Anticommutation bounds for Ising bonds with mixed axes in a field on an 11-site fragment of the body-centred cubic lattice

With Pauli matrices X, Y, Z on 11 sites, H is the sum of
2XᵢXⱼ on i–j = 2–6, 3–6, 6–9, 6–10
ZᵢZⱼ on i–j = 1–4, 1–5, 1–6, 2–4, 2–7, 3–5, 3–8, 4–9, 5–10, 6–11, 7–9, 7–11, 8–10, 8–11
−2Zᵢ on every site
Bound its lowest eigenvalue E₀.

Bounds, including those on the stars' eigenvalues, are rounded outwards (lower ones down, upper ones up). Percentages come from the printed bounds.

The 29 terms alone give E₀ ≥ −15×2 − 14×1 = −44. If strings P anticommute in pairs, (Σ cP)² = Σ c². Split H into such groups, and add up their minima:
  2X₂X₆ − 2Z₂ ≥ −√8
  2X₃X₆ − 2Z₃ ≥ −√8
  2X₆X₉ − 2Z₉ ≥ −√8
  2X₆X₁₀ − 2Z₁₀ ≥ −√8
  the 21 terms left, one by one, ≥ −28
So E₀ ≥ −4×√8 − 14×1 − 7×2 ≥ −39.314.

Halving some terms between two groups does better:
  X₂X₆ + Z₆Z₁₁ ≥ −√2
  X₂X₆ − 2Z₂ ≥ −√5
  X₃X₆ − 2Z₃ ≥ −√5
  X₃X₆ − 2Z₆ ≥ −√5
  X₆X₉ + Z₁Z₆ ≥ −√2
  X₆X₉ − 2Z₉ ≥ −√5
  X₆X₁₀ + Z₅Z₁₀ ≥ −√2
  X₆X₁₀ − 2Z₁₀ ≥ −√5
  the 17 terms left, one by one, ≥ −23
So E₀ ≥ −3×√2 − 5×√5 − 11×1 − 6×2 ≥ −38.423.

Or split H into stars, each with the field on a site and half of each of its bonds. Their lowest eigenvalues are at least −3.5 for {1,4,5,7,8,11}, −3.163 for {2,3,9,10} and −5.001 for {6}, so E₀ ≥ −38.653.

From above, take a stabilizer state with Z₄ = Z₅ = Z₇ = Z₈ = +1 and X₂X₆ = X₃X₆ = X₆X₉ = X₆X₁₀ = Z₁Z₄ = Z₇Z₁₁ = −1. Then Z₁Z₅ = Z₁Z₄·Z₄·Z₅ = −1, Z₈Z₁₁ = Z₇Z₁₁·Z₇·Z₈ = −1, Z₁ = Z₁Z₄·Z₄ = −1 (frustrated) and Z₁₁ = Z₇Z₁₁·Z₇ = −1 (frustrated). The other 15 terms average 0, as each anticommutes with one of these (Z₁Z₆ with X₂X₆, Z₂Z₄ with X₂X₆, Z₂Z₇ with X₂X₆, Z₃Z₅ with X₃X₆, Z₃Z₈ with X₃X₆, Z₄Z₉ with X₆X₉, Z₅Z₁₀ with X₆X₁₀, Z₆Z₁₁ with X₂X₆, …). So E₀ ≤ −8×2 − 4×1 + 2×2 = −16.

A Lanczos vector on 2048 states certifies E₀ ≤ −17.88854. Relative to that upper bound, the groups are 115% off, the stars 116% and the stabilizer state 11%. A moment bound minimizes ⟨H⟩ requiring only ⟨O†O⟩ ≥ 0, for O in the span of 1 and:
  the 33 single Paulis (24 moments after symmetry): E₀ ≥ −25.655, 43% off
  the 29 terms, knowing only which anticommute (Lovász): E₀ ≥ −37.541, 110% off
  the terms, with their true products (58 moments): E₀ ≥ −18.543, 3.7% off
  + all strings on a site or bond (98 moments, 0.1 s): E₀ ≥ −17.88855, <0.001% off
  + products of touching terms (190 moments, 0.2 s): E₀ ≥ −17.88855, <0.001% off
  + products of any two terms (600 moments, 10 s): E₀ ≥ −17.88855, <0.001% off

Uncertified means of each type of term:
term | Lovász | last relaxation | a ground state
XX | −0.371 | −0.447 | −0.447
ZZ | −0.949 | −0.799 | −0.777
Z | 0.967 | 0.141 | 0.156